Weighted clusters for the transverse-field Ising ferromagnet on a five-coordinated tetragonal net, J = (−1, −1, −1), h = 3

Spins 1/2 with Pauli matrices X, Y, Z sit on an infinite five-coordinated tetragonal net. Its 3D cell has eight sites (A1 to A8), and A5(−1,0,−2) is A5 shifted by (−1,0,−2) cells. Each cell's 20 bonds form three symmetry classes:
class 1, J₁ = −1: A1–A4, A2–A5(−1,0,−2), A3–A6(0,1,−2), A7–A8(1,−1,0) (making dimers)
class 2, J₂ = −1: A1–A2, A1–A3, A2–A8, A3–A8, A4–A5, A4–A6, A5–A7, A6–A7 (making squares)
class 3, J₃ = −1: A1–A1(0,0,1), A2–A2(0,0,1), A3–A3(0,0,1), A4–A4(0,0,1), A5–A5(0,0,1), A6–A6(0,0,1), A7–A7(0,0,1), A8–A8(0,0,1) (making chains)
H = Σ J ZᵢZⱼ − h Σ Xᵢ counts each bond once, with h = 3. Bound the ground-state energy per site, e.

Bounds are rounded outwards (lower ones down, upper ones up), and a tiny safety margin can shift even round values. Unless stated otherwise, gaps and percentages come from the printed numbers.

Let z₁, z₂, z₃ be the means of ⟨ZZ⟩ over each class and x that of ⟨X⟩ over the sites. Then e = −0.5 z₁ − z₂ − z₃ − 3x. A site's X term anticommutes with its half of its bonds, of norm 2.5. Their squares add, so e ≥ −√(3² + 2.5²) ≥ −3.9052.

Any state bounds e from above. These repeat a unit along the given cell vectors, perhaps with commuting or disjoint gates on top, so that interval arithmetic can evaluate them on the infinite lattice.
optimized unit | repeated by | e ≤
eight unentangled spins | (1,0,0) (0,1,0) (0,0,1) | −3.4 + 10⁻⁶
eight spins with 20 commuting gates exp(−iθSᶻSᶻ), one a bond, in local axes | (1,0,0) (0,1,0) (0,0,1) | −3.4160
two 12-site clusters | (1,0,0) (0,1,0) (0,0,3) | −3.4137
one 16-site cluster joined by four 4-site gates | (1,0,0) (0,1,0) (0,0,2) | −3.4217

For Anderson's cluster bound, spread one cell's total couplings, −4 for z₁, −8 for z₂, −8 for z₃ and −24 for x, over the matching terms in a cluster, to make an operator W. Averaged over its symmetry copies, ⟨W⟩ = 8e in the ground state, so e ≥ λ/8 for its lowest eigenvalue λ. The weights can be tuned, and other terms added with weights that cancel over equivalent places, since neither changes that average. These are five of 37 clusters tried with tuned weights, each the best trade-off of bound and simplicity in its size range, except IV, picked as a weaker contrast:
I, A1 with its five neighbours and one further site: A1, A1(0,0,−1), A1(0,0,1), A4, A2, A3, A8
II, A1 with its five neighbours and three further sites: A1, A1(0,0,−1), A1(0,0,1), A4, A4(0,0,−1), A2, A3, A2(0,0,−1), A3(0,0,−1)
III, a class-1 bond with its eight neighbours and one further site: A1, A4, A1(0,0,1), A4(0,0,1), A4(0,0,−1), A1(0,0,−1), A2, A3, A8, A5, A6
IV, a hexagon with five of its 14 neighbours: A1, A2, A8, A8(0,0,1), A3(0,0,1), A1(0,0,1), A2(0,0,1), A3, A6(0,1,−1), A1(0,0,−1), A8(0,0,−1)
V, a class-1 bond with its eight neighbours and two further sites: A1, A4, A1(0,0,1), A4(0,0,−1), A1(0,0,−1), A4(0,0,1), A2, A3, A5, A6, A7, A8

The table has certified lower bounds on e, with the number of free weights in brackets. The gap is from a row's best bound to the best trial state's energy, relative to that energy's magnitude, 3.4217.
cluster | sites | bonds by class | equal weights | tuned weights | added pair terms | added three-site terms | gap | seconds
I | 7 | 1+4+2 | −3.6571 | −3.4827 (7) | −3.4792 (17) | −3.4791 (29) | 1.7% | 0.6
II | 9 | 2+4+5 | −3.5773 | −3.4630 (11) | −3.4532 (33) | −3.4513 (118) | 0.87% | 20
III | 11 | 3+6+4 | −3.6086 | −3.4513 (15) | −3.4451 (62) | not run | 0.68% | 29
IV | 11 | 1+8+6 | −3.5789 | −3.4743 (13) | −3.4598 (61) | not run | 1.1% | 8
V | 12 | 3+8+4 | −3.6153 | −3.4482 (7) | −3.4421 (19) | not run | 0.60% | 4
On V, tuned weights close 86% of the gap from −3.6153 and added pair terms 3.2%. The 9 sites of II beat the 11 of IV by 0.0085.

Number the sites of V from 1 to 12. Each row's terms share its weight evenly.
for | terms | equal weight | mean in a ground state of that W | tuned weight
z₁ | 1–2 | −4/3 | 0.785 | −3.5
z₁ | 3–6, 4–5 | −8/3 | 0.640 | −0.5
z₂ | 1–7, 1–8, 2–9, 2–10 | −4 | 0.456 | −7.3
z₂ | 7–12, 8–12, 9–11, 10–11 | −4 | 0.345 | −0.7
z₃ | 1–3, 2–4 | −4 | 0.720 | −4
z₃ | 1–5, 2–6 | −4 | 0.720 | −4
x | 1, 2 | −4 | 0.444 | −14.2
x | 3, 4 | −4 | 0.629 | −2.5
x | 5, 6 | −4 | 0.629 | −2.5
x | 7, 8, 9, 10 | −8 | 0.855 | −4.5
x | 11, 12 | −4 | 0.888 | −0.3
Equal weights let x be 0.444 on site 1 but 0.888 on the equivalent site 11. Tuning gives these two terms the weights −7.1 and −0.15, and both means become 0.681 in a mixture of the tuned W's lowest states. With these rounded weights, interval Cholesky factorization proves W ≥ −27.5855, so e ≥ −3.4482.

That optimum still tells apart operators that the lattice makes equivalent. Added terms equalize the sets (a), (b) and (c) in turn, each the best of up to four tried, using three of the twelve further free weights.
set | added terms | mean just before its turn | weight
(a) | Y₁Y₂ | −0.097 | −0.8
(a) | Y₃Y₆, Y₄Y₅ | −0.060 | 0.8
(b) | Z₁Z₁₂, Z₂Z₁₁ | 0.514 | −2.2
(b) | Z₇Z₈, Z₉Z₁₀ | 0.553 | 2.2
(c) | Y₁Y₁₂, Y₂Y₁₁ | −0.020 | −0.8
(c) | Y₇Y₈, Y₉Y₁₀ | 0.001 | 0.8
The eleven earlier weights are now −5, 1, −7.7, −0.3, −4, −4, −17.7, −1.7, −1.6, −1.6, −1.4. With this rounding, W ≥ −27.5442, so e ≥ −3.4431, a gain of 0.0051. With unrounded weights, the three steps bring 46%, 32% and 22% of the gain. The table's −3.4421 comes from a separate certificate, with all 19 free weights tuned to seven decimals.

The best lower bound is the table's entry for V with added pair terms, whose certificate isn't printed. So −3.4421 ≤ e ≤ −3.4217, which is 0.0217 to 0.0421 below the unentangled state's −3.4. Quantum Monte Carlo on 1792 sites at temperature 1/10 gives an uncertified −3.4230 ± 0.0009.
uncertified mean | optimum of cluster V | best trial state | difference × coefficient in e
z₁ | 0.5500 | 0.6123 | −0.0312
z₂ | 0.5680 | 0.6126 | −0.0446
z₃ | 0.5705 | 0.6124 | −0.0419
x | 0.6762 | 0.6302 | 0.1380
The last column adds up to 0.0203, which differs from cluster V's gap of 0.0204 owing to rounding.

Retuning cluster III, without added terms, at other values of h gives these bounds, beside its uncertified means:
h | e ≥ | z₁ | z₂ | z₃ | x
0 | −2.5001 | 1.00 | 1.00 | 1.00 | 0.00
1 | −2.6005 | 0.96 | 0.96 | 0.96 | 0.20
2 | −2.9073 | 0.83 | 0.83 | 0.83 | 0.42
4 | −4.2531 | 0.25 | 0.29 | 0.29 | 0.89
5 | −5.1756 | 0.15 | 0.18 | 0.18 | 0.95
7 | −7.1108 | 0.09 | 0.10 | 0.11 | 0.98
Used as a trial state at another h, the original ground state has energy e + (−x)(h − 3), which can't be below that row's bound. Since e ≤ −3.4217, h = 4 gives x ≤ (−4.2531 + 3.4217)/(−1) ≤ 0.832 and h = 2 gives x ≥ (−2.9073 + 3.4217)/1 ≥ 0.514.